Is there a gap in a chain that penalizes one entangled pair state?

Each site of an infinite chain has the states |0⟩, |1⟩, |2⟩, and H = Σhᵢ, where hᵢ acts on 2 consecutive sites as P₁, the projector on
P₁: 3|01⟩ − 2|10⟩ − |22⟩
Bound Δ, the infimum of the positive spectrum over all finite defects and domain walls between zero-energy states.

All bounds are rounded outwards (lower ones down, upper ones up). The percentage after “at least” comes from the printed bounds, and is rounded down.

The moves conserve the count 2N(1) + N(2). Up to period 3, the repeating patterns on which no term acts are 0, 1, 02, 12, 002 and 112.

Upper bounds. H maps a finite defect in such patterns only to other shapes and positions of it, and any positive level among these is at least Δ (z is the Bloch phase per step, tried at ±1). A search of hundreds of defects for low levels gave these examples:
- …0202 2 2020…, …2020 1 0202…, …2020 01 2020… and …0202 10 0202… form a closed class, which travels in steps of 2. On it 14H = [[2,2−3z⁻¹,−3,2], [2−3z,13,−6,−6z], [−3,−6,9,0], [2,−6z⁻¹,0,4]]. At z = −1 there are 2 zero modes, and the next level is 1/2.
- …000 1 000… and …000 22 000… form a closed class, which travels in steps of 1. On it 14H = [[13−6z−6z⁻¹,−3+2z⁻¹], [−3+2z,1]]. At z = 1 there is 1 zero mode, and the next level is 1/7.

On 3 sites, h₁+h₂ splits the strings on which it acts into connected classes:
001 010 022 100 220 (and 1 more with this spectrum): [[9,−6,−3,0,0], [−6,13,2,−6,−3], [−3,2,1,0,0], [0,−6,0,4,2], [0,−3,0,2,1]]/14, eigenvalues 0 (×3), 4/7, 10/7
012 102 201 210 222: [[9,−6,0,0,−3], [−6,4,0,0,2], [0,0,9,−6,−3], [0,0,−6,4,2], [−3,2,−3,2,2]]/14, eigenvalues 0 (×3), 13/14, 15/14

Lower bounds. Let εₘ be the least nonzero level of m consecutive terms with open ends. Terms more than 1 apart commute, so their products are ≥ 0, and ‖h‖ ≤ 1. Squaring the block and adding its translates, as Knabe did, then gives Δ ≥ (mεₘ − 1)/(m − 1). A semidefinite program also finds a γ for which H² − γH splits into positive m-term pieces and positive distant products, so Δ ≥ γ.
m | largest matrix | εₘ ≥ | in the class of | Knabe | unknowns in the program | γ | seconds
2 | 5 | 4/7 | 001 | 1/7 | 1 | 1/7 | 0.01
3 | 15 | 0.3939 | 0001 | 0.0908 | – | not run | <0.01
4 | 29 | 0.3065 | 00001 | 0.0753 | – | not run | 0.02
5 | 87 | 0.2576 | 000001 | 0.072 | – | not run | 0.06
6 | 181 | 0.2277 | 0000001 | 0.0732 | – | not run | 0.2

A short certificate, checked exactly, is M = {h₁,h₂} + (3/7)h₁ + (3/7)h₂ ≥ 0, with h² = h. The anticommutators have total weight 1 at distance 1, as in H², and farther terms commute and have products ≥ 0. So the translates of M add up to at most H² − (1/7)H, and Δ ≥ 1/7. On each class of connected states on which a term acts, M is
001 010 022 100 220 (and 1 more with this spectrum): [[27,−45,−9,18,9], [−45,75,15,−30,−15], [−9,15,3,−6,−3], [18,−30,−6,12,6], [9,−15,−3,6,3]]/98, eigenvalues 0 (×4), 60/49
012 102 201 210 222: [[54,−36,9,−6,−21], [−36,24,−6,4,14], [9,−6,54,−36,−21], [−6,4,−36,24,14], [−21,14,−21,14,14]]/196, eigenvalues 0 (×3), 65/196, 15/28

The certificate meets the last defect's level, so Δ = 1/7 exactly. The level ε₆ exceeds Δ by at least 59%.